A one-dimensional cluster A₂BC with contact forces

The real line holds two bosons A of mass 9, one particle B of mass 1 and a fixed centre C. H = Σpᵢ²/2mᵢ + Σgᵢⱼδ(xᵢ − xⱼ) over six pairs (ħ = 1), where g(AA) = −1, g(AB) = −2, g(AC) = −2 and g(BC) = −1. Is A₂BC stable, and where is the bottom E of its spectrum?

Decimal bounds, including those on the margin of stability, are rounded outwards (lower ones down, upper ones up). Percentages come from the printed bounds.

A pair of reduced mass μ has the cusp exp(−κ|x|), with κ = −μg: κ(AA) = 1 × 9/2 = 9/2, κ(AB) = 2 × 9/10 = 9/5, κ(AC) = 2 × 9 = 18 and κ(BC) = 1 × 1 = 1. So A₂ is bound at −½ × 9/2 × 1 = −9/4, AB is bound at −½ × 9/5 × 2 = −9/5, AC is bound at −½ × 18 × 2 = −18 and BC is bound at −½ × 1 × 1 = −1/2.

Share each particle's kinetic energy equally among its attractive pairs (three for A, three for B), which then have reduced masses μ(AA) = 27/2, μ(AB) = 27/10, μ(AC) = 27 and μ(BC) = 3. That gives E ≥ −Σμg²/2 = −2541/20 = −127.0500.

Barta: E is at least the least Hψ/ψ of any positive ψ. The product ψ of the six cusps cancels every δ, and decays in each gap at the rate a = Σκ of the pairs spanning it. With vᵢ = −∂ᵢ ln ψ/mᵢ, the six orderings up to reflection have
ordering | a | v | Hψ/ψ = −Σ½mv² | probability, rounded to sum to 1
AABC | 243/10, 198/5, 37 | −27/10, −17/10, 13/5, 0 | −6561/200 − 2601/200 − 169/50 = −4919/100 | 0.0296
AACB | 243/10, 198/5, 23/5 | −27/10, −17/10, 0, 23/5 | −6561/200 − 2601/200 − 529/50 = −5639/100 | 0.2376
ABAC | 243/10, 253/10, 37 | −27/10, −1, −13/10, 0 | −6561/200 − 1/2 − 1521/200 = −4091/100 | 0.0462
ABCA | 243/10, 253/10, 243/10 | −27/10, −1, 0, 27/10 | −6561/200 − 1/2 − 6561/200 = −6611/100 | 0.0704
ACAB | 243/10, 253/10, 23/5 | −27/10, 0, 23/10, 23/5 | −6561/200 − 4761/200 − 529/50 = −6719/100 | 0.3719
BAAC | 23/5, 253/10, 37 | −23/5, −23/10, −13/10, 0 | −529/50 − 4761/200 − 1521/200 = −4199/100 | 0.2443
The least value, in ACAB, proves E ≥ −6719/100 = −67.1900. The probabilities go as 1/Πa, and averaging with their unrounded values gives E ≤ −56.6452.

The v need not be a gradient. Squaring ∂ᵢ + mᵢvᵢ proves E ≥ −max Σ½mv² whenever the separation speeds of two neighbours, before and after their exchange, add up to at least −2g: 2 for AA, 4 for AB, 4 for AC and 2 for BC. The centre C keeps v = 0. The optimum rounds to this, with v reversed and negated in mirror images.
ordering | v | Σ½mv²
AABC | −2.92, −1.92, 2.14, 0 | 57.2474
AACB | −2.77, −1.77, 0, 4.14 | 57.1959
ABAC | −3.11, −1.61, −1.67, 0 | 57.37055
ABCA | −2.68, −1, 0, 2.33 | 57.25085
ACAB | −2.34, 0, 2.23, 4.55 | 57.3695
BAAC | −5.16, −2.66, −1.66, 0 | 57.5532
In ACAB, for instance, AC has 2.34 + 1.66 = 4 with CAAB, CA has 2.23 + 1.77 = 4 with AACB and AB has 2.32 + 1.68 = 4 with ACBA. Hence E ≥ −57.5532.

For an upper bound, let the rate in a gap depend freely on the two groups that it separates: a = 23.6 for A–ABC, 4.5 for B–A₂C, 39.3 for C–A₂B, 40.5 for A₂–BC and 25.2 for AB–AC.
ordering | probability | v | Σ½mv² | contacts Σga
AABC | 0.0274 | −118/45, −169/90, 1.2, 0 | 47.53 | −23.6 − 81 − 39.3 = −143.9
AACB | 0.2394 | −118/45, −169/90, 0, 4.5 | 56.93 | −23.6 − 81 − 4.5 = −109.1
ABAC | 0.0441 | −118/45, −1.6, −47/30, 0 | 43.27 | −47.2 − 50.4 − 78.6 = −176.2
ABCA | 0.0734 | −118/45, −1.6, 0, 118/45 | 63.16 | −47.2 − 25.2 − 47.2 = −119.6
ACAB | 0.3847 | −118/45, 0, 2.3, 4.5 | 64.87 | −47.2 − 50.4 − 9 = −106.6
BAAC | 0.2310 | −4.5, −2.3, −47/30, 0 | 44.98 | −9 − 25.2 − 78.6 = −112.8
The unrounded entries give E ≤ −56.8507, and sums of 3, 8 and 24 such functions, with identical particles told apart and then symmetrized, give −56.9563, −57.0526 and −57.0840 (1.4 s).

Against E ≤ −57.0840, relative gaps are 123% for shared kinetic energy, 18% for Barta and 0.47% for the unrounded v, whose bound is −57.3505 (20 ms). Uncertified, the optimum's multipliers (and the trial state) give probability 0.414 (0.397) to ACAB, 0.248 (0.245) to AACB and 0.199 (0.215) to BAAC, the trial state's three likeliest orderings, while ⟨δ⟩ is 12.63 (12.34) for AA, 3.98 (3.93) for AB, 20.53 (20.51) for AC and 4.01 (4.00) for BC.

The same bound on the fragments gives thresholds of at least −46.6945 for B + A₂C, at least −22.1712 for A + ABC, −99/5 for AB + AC, at least −8.2037 for C + A₂B and −11/4 for A₂ + BC. So A₂BC is stable, by at least 10.3895, or about 18% of |E|.